Certifying the spin gap of a C₈H₈ hydrocarbon with one triangle in the Pariser–Parr–Pople model

The molecule is C₈H₈, with the SMILES C=CC=CC1=CC1=C. Its eight carbons, numbered in that order, have one π orbital each, and the eight bonds are 1–2–…–8 and 5–7. The Hamiltonian is H = −t Σ hᵢⱼ + U Σ nᵢ↑nᵢ↓ + Σ Vᵢⱼ(nᵢ − 1)(nⱼ − 1), where hᵢⱼ = Σσ (c†ᵢσ cⱼσ + h.c.) hops along a bond. Here t = 2.4 eV and U = 11.26 eV. The geometry is idealized as flat, with bonds of 1.4 Å, regular rings, radial bonds from the rings and 120° angles in the chains; 1–2–3–4, 2–3–4–5 and 3–4–5–7 are trans. The last sum has each pair of atoms once. At r Å apart, Vᵢⱼ is Ohno's form U/√(1 + (Ur/14.4)²) rounded to 0.01 eV, which at the shortest distances gives 7.59 eV at 1.40 Å, 5.25 eV at 2.425 Å and 4.81 eV at 2.705 Å.

For eight π electrons in this finite lattice model, E(S) is the lowest energy with total spin S. Which spin lies lowest, and by how much?

Bounds are rounded outwards (lower ones down, upper ones up). Gaps and percentages come from the rounded numbers.

The Hückel levels are −5.629, −3.837, −1.868, −0.588, 1.007, 2.939, 3.513 and 4.463 eV, so eight free electrons close a shell below a gap of 1.595 eV. Atom by atom, the frontier orbitals are (0.33, 0.08, −0.31, −0.16, 0.27, 0.40, −0.17, −0.71) at −0.588 eV and (0.53, −0.22, −0.44, 0.41, 0.27, −0.43, −0.09, 0.20) at 1.007 eV. The odd ring on atoms 5, 6 and 7 puts the graph outside Lieb's theorem. The table has the first four of the five possible spins.

S | multiplets | free electrons | E(S) ≤ (numerical eigenvector)
0 | 1,764 | −23.84 | −16.610
1 | 2,352 | −22.25 | −15.464
2 | 720 | −17.44 | −12.107
3 | 63 | −10.09 | −6.839

The trial states suggest Δ = E(1) − E(0) ≈ 1.146 eV, but a positive lower bound on Δ needs a lower bound on E(1) above −16.610 eV. We minimize ⟨H⟩ over moments for which ⟨A†B⟩ is a positive semidefinite matrix, and verify the dual solution in interval arithmetic. The sector enters as ⟨A†Z⟩ = 0 for Z = Σnᵢ − 8 and the total Sᶻ − S and S⁺, which annihilate a multiplet's top state. Rung 0 draws A and B from 1, cᵢσ, nᵢ, nᵢ↑nᵢ↓, cᵢ↑cᵢ↓ and the spins Sᵢ, and each later rung adds a family, all together with adjoints, spin-rotated images and i ↔ j.

rung | added | moments | seconds | E(0) ≥ | E(1) ≥ | Δ ≥ | Δ ≤
0 | – | 212 and 388 | 0.3 | −23.252 | −21.964 | −5.354 | 7.788
1 | nᵢ↓cᵢ↑ on the 8 atoms | 296 and 556 | 0.4 | −19.294 | −18.114 | −1.504 | 3.830
2 | c†ᵢσ cⱼσ′ and cᵢσ cⱼσ′ on the 8 bonds | 617 and 1416 | 3.8 | −17.150 | −15.933 | 0.677 | 1.686
3 | Sᶻᵢcⱼ↑ + S⁻ᵢcⱼ↓ on the 8 bonds | 878 and 1944 | 6.8 | −17.041 | −15.860 | 0.750 | 1.577
4 | nᵢcⱼ↑ on the 8 bonds | 1288 and 2780 | 17 | −16.874 | −15.734 | 0.876 | 1.410
5 | c†ⱼ↓cᵢ↑cᵢ↓ on the 8 bonds | 1844 and 3892 | 36 | −16.813 | −15.680 | 0.930 | 1.349

Rung 2 is the first to prove Δ > 0, and the last bracket is 37% as wide as the expected gap. For the other spins, rung 1 without the condition on S⁺ gives E(S) ≥ −14.414 eV for all S ≥ 2. So the ground state is a singlet, and these bounds put every other spin at least 0.930 eV higher. Here the sectors are small enough for verified Cholesky factorizations of H − E. With the numerical eigenvectors they give −16.6103 ≤ E(0) ≤ −16.6102 eV and −15.4645 ≤ E(1) ≤ −15.4644 eV, so 1.1457 ≤ Δ ≤ 1.1459 eV. The differences of each rung's two lower bounds, 1.180, 1.217, 1.181, 1.140 and 1.133 eV from rung 1 on, are only estimates. At rung 3, a rotation-invariant mixture with only ⟨S²⟩ ≥ 2 has 878 moments and gives E(1) ≥ −16.782 eV, a loss of 0.922 eV. Keeping Sᶻ = 1 but dropping the condition on S⁺ gives −15.863 eV, a loss of 0.003 eV.

Some uncertified moments at rung 5, beside the trial states', are:

moment | S = 0, optimum | S = 0, trial | S = 1, optimum | S = 1, trial
⟨Sᶻ₁⟩ | 0.000 | 0.000 | 0.234 | 0.238
⟨Sᶻ₂⟩ | 0.000 | 0.000 | −0.028 | −0.052
⟨Sᶻ₃⟩ | 0.000 | 0.000 | 0.188 | 0.211
⟨Sᶻ₄⟩ | 0.000 | 0.000 | 0.047 | 0.025
⟨Sᶻ₅⟩ | 0.000 | 0.000 | 0.088 | 0.097
⟨Sᶻ₆⟩ | 0.000 | 0.000 | 0.263 | 0.268
⟨Sᶻ₇⟩ | 0.000 | 0.000 | −0.053 | −0.066
⟨Sᶻ₈⟩ | 0.000 | 0.000 | 0.261 | 0.279
⟨h₁₂⟩ | 1.611 | 1.676 | 1.353 | 1.400
⟨h₂₃⟩ | 0.903 | 0.822 | 1.151 | 1.143
⟨h₃₄⟩ | 1.452 | 1.523 | 0.993 | 0.944
⟨h₄₅⟩ | 0.934 | 0.837 | 1.329 | 1.389
⟨h₅₆⟩ | 1.434 | 1.524 | 0.718 | 0.661
⟨h₅₇⟩ | 0.565 | 0.537 | 0.725 | 0.669
⟨h₆₇⟩ | 0.753 | 0.696 | 1.085 | 1.153
⟨h₇₈⟩ | 1.620 | 1.671 | 1.274 | 1.268
electrons per orbital at −1.868 | 1.902 | 1.896 | 1.818 | 1.835
electrons per orbital at −0.588 | 1.745 | 1.796 | 1.071 | 1.050
electrons per orbital at 1.007 | 0.221 | 0.170 | 0.923 | 0.938
electrons per orbital at 2.939 | 0.066 | 0.058 | 0.163 | 0.151

For the plain Hubbard model on the same graph, in units of t, the first rungs give these lower bounds on Δ.

model | E(0) ≤ | E(1) ≤ | difference | rung 1 | rung 2 | rung 3
Hubbard, U = 1t | −8.047 | −7.552 | 0.495 | 0.383 | 0.432 | 0.457
Hubbard, U = 2t | −6.509 | −6.121 | 0.388 | 0.042 | 0.204 | 0.280
Hubbard, U = 4t | −4.406 | −4.146 | 0.260 | −0.413 | −0.116 | 0.059